The mixture A₃B₂C₂ in a one-dimensional trap, with contact forces

Three bosons A of mass 3, two bosons B of mass 6 and two bosons C of mass 1 move in ℝ, each with p²/2m + ½mx² (ħ = ω = 1). A pair at distance r has V = 0.5δ(r) for AA, V = −0.75δ(r) for AB, V = −δ(r) for AC, V = 0.25δ(r) for BB, V = δ(r) for BC and V = 0 for CC. E is the ground-state energy.

Bounds, including those on the pairs' levels, are rounded outwards (lower ones down, upper ones up). The gap and percentages come from the printed numbers.

The total mass is 9 + 12 + 2 = 23. Post's identity makes H − 1/2 a sum of pair terms ½wp² + ½kr² + V, with k = mm′/23 and w = (m + m′)²/(23mm′). For gδ(r) the lowest level is η√(wk), where 2Γ(¾ − η/2)/Γ(¼ − η/2) = −γ and γ = g/(w³k)^¼.
pair | number | k | w | √(wk) | γ | η | level ≥
AA | 3 | 9/23 | 4/23 | 0.26087 | 2.34743 | 1.12694 | 0.2939
AB | 6 | 18/23 | 9/46 | 0.3913 | −2.7106 | −3.6406 | −1.4246
AC | 6 | 3/23 | 16/69 | 0.173913 | −4.979646 | −12.388384 | −2.1546
BB | 1 | 36/23 | 4/23 | 0.52174 | 0.82994 | 0.84508 | 0.4409
BC | 4 | 6/23 | 49/138 | 0.30435 | 3.042 | 1.19216 | 0.3628
CC | 1 | 1/23 | 4/23 | 0.08696 | 0 | 0.5000 | 0.0434
So E ≥ 0.5 + 3 × 0.2939 − 6 × 1.4246 − 6 × 2.1546 + 0.4409 + 4 × 0.3628 + 0.0434 = −18.1580.

The internal kinetic energy of A₃, B₂ and C₂ can be reshared, since any normalized mix of pᵢ − P/N, pⱼ − P′/N′ and two species' relative momentum is conjugate to r, with P and P′ their total momenta. A share s from N bosons of total mass M gives like pairs w = 4s/M, and n unlike pairs √w = Σ√(s(N − 1)²/Mn) + √((M + M′)²/23MM′n). A gives 0.031 (was 9/23) to AA, 0.625 (was 12/23) to AB and 0.344 (was 2/23) to AC; B gives 0.942 (was 9/23) to AB, 0.048 (was 12/23) to BB and 0.01 (was 2/23) to BC; C gives 0.981 (was 9/23) to AC, 0.018 (was 12/23) to BC and 0.001 (was 2/23) to CC (0.17 s to optimize).
pair | w, rounded down | √(wk) | γ | η | level ≥
AA | 0.031 × 4/9 ≥ 0.013777 | 0.0734234 | 15.7208 | 1.430062 | 0.1050
AB | [√(0.625 × 2/27) + √(0.942 × 1/72) + √(49/1656)]² ≥ 0.25156 | 0.443704 | −2.244884 | −2.472826 | −1.0973
AC | [√(0.344 × 2/27) + √(0.981 × 1/12) + √(121/2484)]² ≥ 0.44389 | 0.24062 | −3.059815 | −4.65502 | −1.1201
BB | 0.048 × 1/3 ≥ 0.016000 | 0.1583 | 4.968 | 1.2950 | 0.2049
BC | [√(0.01 × 1/48) + √(0.018 × 1/8) + √(49/552)]² ≥ 0.12946 | 0.1838 | 6.4832 | 1.3384 | 0.2459
CC | 0.001 × 2 ≥ 0.0020000 | 0.009325 | 0 | 0.5000 | 0.0046
Now E ≥ 0.5 + 3 × 0.1050 − 6 × 1.0973 − 6 × 1.1201 + 0.2049 + 4 × 0.2459 + 0.0046 = −11.2963.

From above take exp(−½Σar²), with a = 0.018 for AA, 2.8 for AB, 0.52 for AC, 1.6 for BB, −0.029 for BC and 0.098 for CC. A pair has ⟨r²⟩ = (1/2)R and ⟨δ⟩ = 1/√(πR), where R is its resistance in a network of conductances a. Modes within A have stiffness 3 × 0.018 + 2 × 2.8 + 2 × 0.52 = 6.694, within B have stiffness 3 × 2.8 + 2 × 1.6 − 2 × 0.029 = 11.542 and within C have stiffness 3 × 0.52 − 2 × 0.029 + 2 × 0.098 = 1.698. Energies are rounded up.
pair | R | (1/4)a(1/m + 1/m′) | (1/4)kR | ⟨V⟩ | all such pairs
AA | 2/6.694 ≈ 0.2988 | 0.0030 | 0.0293 | 0.5161 | 1.6452
AB | (2/3)/6.694 + (1/2)/11.542 + 1/16.6795 ≈ 0.20287 | 0.3500 | 0.0397 | −0.9394 | −3.2982
AC | (2/3)/6.694 + (1/2)/1.698 + 1/3.0032 ≈ 0.7270 | 0.1734 | 0.0238 | −0.6616 | −2.7864
BB | 2/11.542 ≈ 0.1733 | 0.1334 | 0.0679 | 0.3389 | 0.5402
BC | (1/2)/11.542 + (1/2)/1.698 + 1/2.51533 ≈ 0.7353 | −0.0084 | 0.0480 | 0.6580 | 2.7904
CC | 2/1.698 ≈ 1.178 | 0.0490 | 0.0129 | 0 | 0.0619
With the centre of mass, E ≤ −0.5469.

So −11.2963 ≤ E ≤ −0.5469. The gap 10.7494 is 76% of the trial state's Σ|⟨V⟩| = 14.1, and resharing closed 39% of Post's. Gaussians of the unrounded widths overshoot the reshared levels by totals of 1.3558 for AA, 3.0456 for AB, 3.8096 for AC, 0.2250 for BB, 2.0165 for BC and 0.0087 for CC, leaving 0.2882 for the trial state's extra kinetic energy and rounding. Attraction wins, as E is below the free 3.5. Without the trap this state has internal energy −1.788 or less, so some of the atoms bind by themselves.

Changing only AB gives:
V for AB | A's share to AB | Post | reshared | upper
0.75δ(r) | 0.094 | −6.878 | −0.490 | 6.047
−0.375δ(r) | 0.323 | −11.516 | −5.489 | 1.812
−1.5δ(r) | 0.89 | −44.091 | −29.349 | −8.782